How much charge puts AlN¹⁹⁺'s 1sσ level at −1250/9?

An electron in ℝ³ has H = −½Δ − λ(13/r_A + 7/r_B) in atomic units, with A and B fixed 0.06 apart. 1sσ is the lowest level with axial angular momentum 0. We enclose the coupling λ at which its energy is −1250/9.

Bounds are rounded outwards (lower ones down, upper ones up), and the denominator ⟨P·WP⟩ is rounded down. Gaps come from the printed bounds.

Put ξ = (r_A+r_B)/0.06, η = (r_B−r_A)/0.06 and ψ = e^(−0.5ξ)P(ξ,η). Times 2r_Ar_B, the equation becomes LP = λWP, with W = 1.2ξ + 0.36η ≥ 0.84 and
LP = −(ξ²−1)(P_ξξ − P_ξ) − 2ξ(P_ξ − 0.5P) − (1−η²)(P_ηη − 0.25P) + 2ηP_η.
L is symmetric for the weight e^(−ξ), under which ξ and η are independent, with ⟨ξ⟩ = 2, ⟨ξ²⟩ = 5, ⟨ξ³⟩ = 16, ⟨ξ⁴⟩ = 65, ⟨η²⟩ = 1/3, ⟨η⁴⟩ = 1/5, ⟨η⁶⟩ = 1/7 and ⟨η⁸⟩ = 1/9.

λ is the lowest eigenvalue of this problem, and Temple's bound needs a floor ρ under the second. The values of 1/λ are the eigenvalues of the attraction relative to −½Δ + 1250/9. For one charge Z they are (3/50)Z times 1 (once), 1/2, 1/3, …, from hydrogen's levels at m = 0. By Weyl's inequality, the sum's second is at most A's second plus B's first. So 1/λ₂ ≤ (39/50)(1/2) + (21/50)(1), and ρ = 100/81 will do. Adding the two top ones already gives λ ≥ 5/6.

L acts as
L(1) = 0.25 + ξ − 0.25η²,
L(η) = 2.25η + ξη − 0.25η³,
L(η²) = −2 + 6.25η² + ξη² − 0.25η⁴,
L(ξ) = −1 − 1.75ξ + 2ξ² − 0.25ξη²,
so P = 52 + ξ + 9η + 3η² has LP = 6 + 50.25ξ + 20.25η + 2ξ² + 9ξη + 5.75η² + 2.75ξη² − 2.25η³ − 0.75η⁴ and WP = 62.4ξ + 18.72η + 1.2ξ² + 11.16ξη + 3.24η² + 3.6ξη² + 1.08η³.
Then ⟨P·LP⟩/⟨P·WP⟩ ≈ 6782.195/7584.048, the mean, is between 0.89427 and 0.89428, so λ ≤ 0.89428. The residual f = LP − 0.89WP is
6 − 5.286ξ + 3.5892η + 0.932ξ² − 0.9324ξη + 2.8664η² − 0.454ξη² − 3.2112η³ − 0.75η⁴.
Averaged over η, f² is about 47.914 − 75.220ξ + 42.558ξ² − 10.135ξ³ + 0.86862ξ⁴, and its exact coefficients give ⟨f²⟩ ≤ 4.57. The variance is at most ⟨f²/W⟩/⟨P·WP⟩, and W ≥ 0.84 puts that under 4.57/(0.84×7584.048) ≤ 0.000718. Temple's bound, mean − variance/(ρ − mean), is λ ≥ 0.89427 − 0.000718/(100/81 − 0.89428) ≥ 0.8921.

Goerisch's device recovers what W ≥ 0.84 wastes: for any polynomial w, ⟨f²/W⟩ ≤ 2⟨fw⟩ − ⟨Ww²⟩ + ⟨(f−Ww)²⟩/0.84. From 5.45 at w = 0, the best w of degrees (0,1) in ξ and η gives 5.02 (λ ≥ 0.89232), (1,2) gives 3.46 (λ ≥ 0.89292), (1,4) gives 3.29 (λ ≥ 0.89299), (2,6) gives 2.05 (λ ≥ 0.89347) and (4,8) gives 1.52 (λ ≥ 0.89368).

At w = 0, dropping any term but the 52 from 52 + ξ + 9η + 3η² leaves [0.846, 0.902] without 9η, [0.881, 0.895] without 3η² and [0.8877, 0.8949] without ξ.

Lehmann's method maximizes Temple's bound over all P of given degrees in ξ and η, still with ρ = 100/81. The small w has the same degrees as P, and the large w, which the gap refers to, one more in ξ and two more in η. Each row raises whichever degree turns out to help more.
degrees | λ ≥ (small w) | λ ≥ (large w) | λ ≤ | gap/λ | time
(0,0) | 0.836 | 0.871 | 0.903 | 3.6% | 2 ms
(0,1) | 0.8783 | 0.8870 | 0.8954 | 0.94% | 3 ms
(0,2) | 0.8890 | 0.8916 | 0.8949 | 0.37% | 5 ms
(1,2) | 0.89312 | 0.89361 | 0.89426 | 0.073% | 10 ms
(2,2) | 0.89384 | 0.89400 | 0.89422 | 0.025% | 20 ms
(3,2) | 0.894022 | 0.894110 | 0.894204 | 0.011% | 40 ms
(3,3) | 0.894119 | 0.894151 | 0.894201 | 0.0056% | 70 ms
(4,3) | 0.894171 | 0.894182 | 0.894200 | 0.0020% | 0.1 s
(5,3) | 0.8941878 | 0.8941922 | 0.8941993 | 0.00079% | 0.1 s

By scaling, charges 13 and 7 at the distance 0.06λ have the energy (−1250/9)/λ². By the virial theorem, distance times energy falls as they part, so AlN¹⁹⁺ at 0.06 has 1sσ below (−1250/9)/0.8942 ≤ −155.3.